The saturation field of the Hubbard model on a chain with triangles and four sites per cell

Spin-½ electrons move on an infinite one-dimensional lattice with sites A, B, C and D in each cell. Each cell's bonds, with the far end's cell offset in brackets, are of four types:
  α: A–B, A–C
  β: A–D
  γ: B–C
  δ: A–A(1)
Coordination numbers are 5 for A, 2 for B and C, and 1 for D.

  H = −Σ_bonds t T_ij + Σ_sites U d_i,

with T_ij = Σ_σ (c†_iσ c_jσ + h.c.), n_i = n_i↑ + n_i↓ and d_i = n_i↑ n_i↓. Here t = 1 and U = 10. There is n = 1 electron per site. A field adds −ω times the total Sᶻ. What is the least ω = ω_c at which the state with all spins up is a ground state?

Bounds are rounded outwards (lower ones down, upper ones up), and Lanczos's values of Δ up; a tiny safety margin can shift even round values. Percentages come from the printed bounds.

A lower bound on ω_c. The polarized state cannot hop, and is an eigenstate of H with energy 0 per site. If one flipped spin changes H by Δ, a dilute gas of them wins for ω < −Δ. Apply 4 S⁻_A − S⁻_B − S⁻_C − S⁻_D, summed over the cells R with phase exp(ikR) at k = π. Lanczos's recursion from this state has the diagonal elements 0, 10, 51300/5251, ≈8.1928, ≈5.6425 and squared couplings 278/19, 31506/2641, ≈11.161, ≈21.476. Numbers marked ≈ are rounded from exact fractions, which the later steps use. Two vectors give Δ = 5 − √(25 + 278/19) ≤ −1.2953, and further ones −1.4140, −1.4288 and −1.4368.
A larger basis has every configuration, up to translation, that H reaches in a few steps from a flip within one site. With 160 of them, the lowest Δ is about −0.788 at k = 0, −0.828 at π/6, −0.942 at π/3, −1.105 at π/2, −1.274 at 2π/3, −1.399 at 5π/6 and −1.445 at π. At k = π the proved bounds are:
steps | configurations | ω_c is at least
1 | 14 | 1.3283
2 | 32 | 1.4362
3 | 64 | 1.4444
4 | 96 | 1.4448
Going on to 352 configurations adds nothing at this precision.
The flip can also fall apart. A hole at k = π changes H by at most −2.8661, and a distant down electron at k = 0 by at most 6.7857, which together prove nothing.

An upper bound. Spread the terms of one cell of H − ωSᶻ − μ Σ n_i over equivalent places in a cluster operator h, or in several (I, II, …). The whole is then a positive sum of symmetric copies of these, so if all spins up is lowest in each, it is an exact ground state. The table has the least ω for which this was proved, with each type of term's total shared equally and with the shares optimized. In equal sharing, each of several clusters counts once for every symmetric copy that it has per cell. The equivalent sites are B ~ C. Sites are named by position, so B1 is site B of cell 1.
row | sites | bonds | equal weights | optimized | excess over 1.4448 | seconds
(a) | A0 D0; B0 C0; A0 B0; A0 A1 | 1β; 1γ; 1α; 1δ | 6.181 | 2.788 | 93% | 0.1
(b) | A0 B0 C0; A0 D0 A1 | 2α 1γ; 1β 1δ | 2.901 | 2.347 | 62% | 0.2
(c) | A0 B0 C0 D0; A0 B0 C0 A1 | 2α 1β 1γ; 2α 1γ 1δ | 2.545 | 2.221 | 54% | 0.3
(d) | A0 B0 C0 D0 A1 | 2α 1β 1γ 1δ | 2.485 | 2.089 | 45% | 0.3
(e) | A0 B0 C0 D0 A1 D1 | 2α 2β 1γ 1δ | 2.290 | 2.088 | 45% | 0.8
(f) | A0 A1 B1 C1 D1 A2 | 2α 1β 1γ 2δ | 3.238 | 1.635 | 13% | 0.9
(g) | A0 B0 C0 D0 A1 B1 C1 | 4α 1β 2γ 1δ | 2.137 | 2.077 | 44% | 3
(h) | A0 D0 A1 B1 C1 D1 A2 | 2α 2β 1γ 2δ | 2.886 | 1.625 | 12% | 3

Row (a), with sites numbered from 1 as listed, has bonds β 12 in I, γ 12 in II, α 12 in III and δ 12 in IV. At ω = 2.8 and μ = 5, take
  h on I = −T_12 − 0.03 d_1 + 10 d_2 + 0.015 n_1 − 5 n_2 − 0.345 Sᶻ_1 − 2.8 Sᶻ_2.
  h on II = −T_12 + 2.898(d_1 + d_2)/2 − 1.449(n_1 + n_2)/2 − 2.818(Sᶻ_1 + Sᶻ_2)/2.
  h on III = −2 T_12 − 0.269 d_1 + 17.102 d_2 + 0.134 n_1 − 8.551 n_2 − 1.079 Sᶻ_1 − 2.782 Sᶻ_2.
  h on IV = −T_12 + 10.299(d_1 + d_2)/2 − 5.149(n_1 + n_2)/2 − 1.376(Sᶻ_1 + Sᶻ_2)/2.
All spins up has −6.5575, −2.858, −10.3475 and −5.837. With Sᶻ lower by ½, 1, 3/2, … the lowest levels exceed that by about 0.001, 0.003, 2.71, 3.15 on I; 0.43, 0.006, 1.84, 2.82 on II; 0.002, 0.006, 2.71, 3.86 on III; 1.92, 0.002, 2.61, 1.38 on IV. So ω_c ≤ 2.8. The table's 2.788 has a separate certificate, not shown, with less rounded coefficients.

Row (b) has bonds α 12 13, γ 23 in I and β 12, δ 13 in II. At ω = 2.35 and μ = 4.168, take
  h on I = −2(T_12 + T_13)/2 − T_23 − 0.082 d_1 + 20(d_2 + d_3)/2 + 0.05 n_1 − 8.336(n_2 + n_3)/2 − 0.731 Sᶻ_1 − 4.7(Sᶻ_2 + Sᶻ_3)/2.
  h on II = −T_12 − T_13 + 9.584 d_1 + 0.498 d_3 + 10 d_2 − 4.355 n_1 + 0.137 n_3 − 4.168 n_2 − 0.911 Sᶻ_1 − 0.708 Sᶻ_3 − 2.35 Sᶻ_2.
All spins up has −11.0015 and −10.3705. The levels exceed that by about 0.0002, 0.001, 1.53, 2.33, 4.59, 5.43 on I; 0.0007, 0.001, 0.69, 1.40, 3.25, 3.97 on II. So ω_c ≤ 2.35. The table's 2.347 has a separate certificate.

Row (d) has bonds α 12 13, β 14, γ 23, δ 15. At ω = 2.09 and μ = 4.88, take
  h = −2(T_12 + T_13)/2 − T_14 − T_23 − T_15 + 10.364 d_1 − 0.364 d_5 + 20(d_2 + d_3)/2 + 10 d_4 − 5.06 n_1 + 0.18 n_5 − 9.76(n_2 + n_3)/2 − 4.88 n_4 − 1.351 Sᶻ_1 − 0.739 Sᶻ_5 − 4.18(Sᶻ_2 + Sᶻ_3)/2 − 2.09 Sᶻ_4.
All spins up has −23.7. The levels exceed that by about 0.00003, 0.0006, 0.69, 1.39, 2.60, 3.32, 4.91, 5.69, 7.59, 8.36. So ω_c ≤ 2.09. The table's 2.089 has a separate certificate.

Row (f) has bonds α 23 24, β 25, γ 34, δ 12 26. At ω = 1.64 and μ = 4.135, take
  h = −2(T_23 + T_24)/2 − T_25 − T_34 − (T_12 + T_26)/2 + 1.134(d_1 + d_6)/2 + 8.866 d_2 + 20(d_3 + d_4)/2 + 10 d_5 − 0.001(n_1 + n_6)/2 − 4.134 n_2 − 8.27(n_3 + n_4)/2 − 4.135 n_5 − 0.48(Sᶻ_1 + Sᶻ_6)/2 − 1.16 Sᶻ_2 − 3.28(Sᶻ_3 + Sᶻ_4)/2 − 1.64 Sᶻ_5.
All spins up has −19.82. The levels exceed that by about 0.0008, 0.002, 0.03, 0.20, 0.67, 0.89, 2.12, 2.37, 4.01, 4.29, 6.28, 6.56. So ω_c ≤ 1.64. The table's 1.635 has a separate certificate.

Row (h) is best, and equal weights reach only 2.137. Result: 1.4448 ≤ ω_c ≤ 1.625. So no larger complex can lie more than 0.1802 per flip below the best of the trial states. The upper bound comes from row (h), by a separate certificate that is not shown.